The Neumann gap of a polyomino of 14 squares

· · · A · ·
· · · B C ·
· · D E F G
H I J K L ·
· M N · · ·

With ∂ψ/∂n = 0 on the boundary of these 14 unit squares, the continuum −∇² has λ₁ = 0. Bound λ₂. Does the Payne–Weinberger bound for convex regions survive?

Bounds are rounded outwards (lower ones down, upper ones up). Widths come from the printed bounds.

Let m be the mean of ψ on a square. Over adjacent pairs, Σ(m − m′)² ≤ ∫|∇ψ|², and the variance within the squares is at most ∫|∇ψ|²/π². Adding the variances between and within them gives 1/λ₂ ≤ 1/a + 1/π², where a is the gap of the squares' graph Laplacian.

Dropping CF, DJ, FL and MN leaves a tree. Join every pair of squares by its path. By Cauchy–Schwarz, 14/a is at most the largest total length of the paths through one link.

link | smaller side | sizes | each side's summed distances to it | total length
EK | ABCDEFG | 7, 7 | 9, 12 | 7×7 + 7×9 + 7×12 = 196
JK | HIJMN | 5, 9 | 6, 17 | 5×9 + 9×6 + 5×17 = 184
IJ | HIM | 3, 11 | 2, 27 | 3×11 + 11×2 + 3×27 = 136
BE | ABC | 3, 11 | 2, 23 | 3×11 + 11×2 + 3×23 = 124
EF | FG | 2, 12 | 1, 25 | 2×12 + 12×1 + 2×25 = 86
HI | H | 1, 13 | 0, 39 | 13 + 39 = 52
IM | M | 1, 13 | 0, 39 | 13 + 39 = 52
FG | G | 1, 13 | 0, 37 | 13 + 37 = 50
AB | A | 1, 13 | 0, 35 | 13 + 35 = 48
BC | C | 1, 13 | 0, 35 | 13 + 35 = 48
JN | N | 1, 13 | 0, 31 | 13 + 31 = 44
DE | D | 1, 13 | 0, 27 | 13 + 27 = 40
KL | L | 1, 13 | 0, 27 | 13 + 27 = 40

So a ≥ 1/14 and λ₂ ≥ 0.0709. The full Laplacian has the diagonal (1, 3, 2, 2, 4, 4, 1, 1, 3, 4, 3, 2, 2, 2). With 0.215 taken off it, the pivots are 0.785, 1.51, 1.12, 1.79, 2.17, 1.73, 0.208, 0.785, 1.51, 2.05, −0.620, 18.1, 0.987, 3.3×10⁻⁵. Only K's is negative, so a > 0.215 and λ₂ ≥ 0.210. From above, try a bilinear ψ with these corner values:

  ·   ·   · −17 −17   ·   ·
  ·   ·   · −15 −14 −14   ·
  ·   ·   1  −5 −11 −13 −14
 23  20   9   1  −6 −11 −14
 23  19  15   7  −5  −8   ·
  ·  18  16  15   ·   ·   ·

Summed from A to N, ∫|∇ψ|² = (40 + 340 + 34 + 592 + 436 + 156 + 34 + 76 + 424 + 600 + 640 + 124 + 58 + 292)/6 = 641, ∫ψ² = (8950 + 4714 + 6100 + 376 + 1210 + 3858 + 6100 + 16294 + 9130 + 2604 + 334 + 2086 + 10432 + 6454)/36 = 4369/2 and ∫ψ = 0. Without its mean, ψ gives λ₂ ≤ 0.294. On triangles of diameter h, Crouzeix–Raviart elements with Liu's correction, and conforming linear ones, give these lower and upper bounds:

h | edges | lower | upper | width/upper | time
1 | 95 | 0.231 | 0.296 | 22% | 10 ms
1/2 | 358 | 0.248 | 0.274 | 9.5% | 20 ms
1/4 | 1388 | 0.2559 | 0.2653 | 3.5% | 40 ms
1/8 | 5464 | 0.2586 | 0.2624 | 1.4% | 0.3 s (also bounding λ₃ to λ₆)

The farthest corners are 6 apart across and 2 in height. For a convex region, Payne and Weinberger would give λ₂ ≥ π²/40 ≥ 0.246. Here it happens to hold, since λ₂ ≥ 0.2586.